Frustrating spins 1 and 3/2 on a ring of 7

Sites 1, 5, 6, 7 have spin s = 1; sites 2, 3, 4 have spin s = 3/2. H = Σ J Sᵢ·Sⱼ over 7 bonds:
J = 1 on 1–2, 1–7, 4–5, 5–6
J = −1 on 2–3, 3–4
J = x on 6–7
As x rises from 0, bound the first point x* at which the ground state's total spin changes.

Bounds are rounded outwards (lower ones down, upper ones up), and the intercepts and slopes of the states' lines are rounded up. Percentages come from the printed bounds.

Write H = A + xB. For x ≤ 0, Lieb–Mattis applies to the sublattices {1,5} and {2,3,4,6,7}, of spins 2×1 = 2 and 3×3/2 + 2×1 = 13/2, so S = 9/2. Let E be the lowest energy with S = 9/2, and F that of the other 8 sectors. Certified diagonalization (<0.1 s) gives, at x = 0:
S | multiplets | energy ≥ | slope ⟨B⟩ ≤
1/2 | 102 | −7.415 | 0.379
3/2 | 168 | −8.739 | −0.630
5/2 | 181 | −9.756 | −1.125
7/2 | 150 | −10.527 | −1.072
9/2 | 99 | −11.142 | 0.731
11/2 | 52 | −8.727 | 0.877
13/2 | 21 | −6.217 | 0.771
15/2 | 6 | −2.890 | 1.001
The one sector left out has energy ≥ 0.499.

Split B into solvable pieces:
  S₆·S₇ ≥ −1×(1 + 1) = −2
So B ≥ −2. By Weyl, F ≥ −10.527 − 2x while E's state at x = 0 gives E ≤ −11.141 + 0.731x, so x* ≥ 0.614/2.731 ≥ 0.224.

E and F are concave, so they lie above their chords and below their states' lines ⟨A⟩ + x⟨B⟩. The spin holds while one of E's lines is under F's chords, and has changed once one of F's lines is under E's chords. A coarse scan first finds the spin changed at x = 0.5, so start there.
x = 0.5: E ≥ −10.834 with line −11.064 + 0.461x, and F ≥ −11.096 (S = 7/2) with line −10.5 − 1.191x.
  −11.064 + 0.461x minus F's chord is −0.537 at 0 and 0.2625 at 0.5, so x* ≥ 0.5×0.537/0.7995 ≥ 0.335.
  −10.5 − 1.191x minus E's chord is 0.642 at 0 and −0.2615 at 0.5, so x* ≤ 0.5×0.642/0.9035 ≤ 0.356.
x = 0.35: E ≥ −10.9114 with line −11.1103 + 0.5686x, and F ≥ −10.9192 (S = 7/2) with line −10.5123 − 1.1623x.
  −11.1103 + 0.5686x minus F's chord is −0.5833 at 0 and 0.00791 at 0.35, so x* ≥ 0.35×0.5833/0.59121 ≥ 0.3453.
  −10.5123 − 1.1623x minus E's chord is 0.6297 at 0 and −0.007705 at 0.35, so x* ≤ 0.35×0.6297/0.637405 ≤ 0.3458.

So 0.3453 ≤ x* ≤ 0.3458. The width is 0.14% of the lower end, and Weyl's bound reached 65% of that end. To first order in x, S = 7/2 would cross at (−10.527 + 11.142)/(0.731 + 1.072) ≈ 0.341. Classical spins start to cant near 0.237. Further diagonalization finds a ground state with S = 7/2 at x = 0.347, 0.5, 1 and 1.5; S = 5/2 at x = 2, 3, 5 and 10.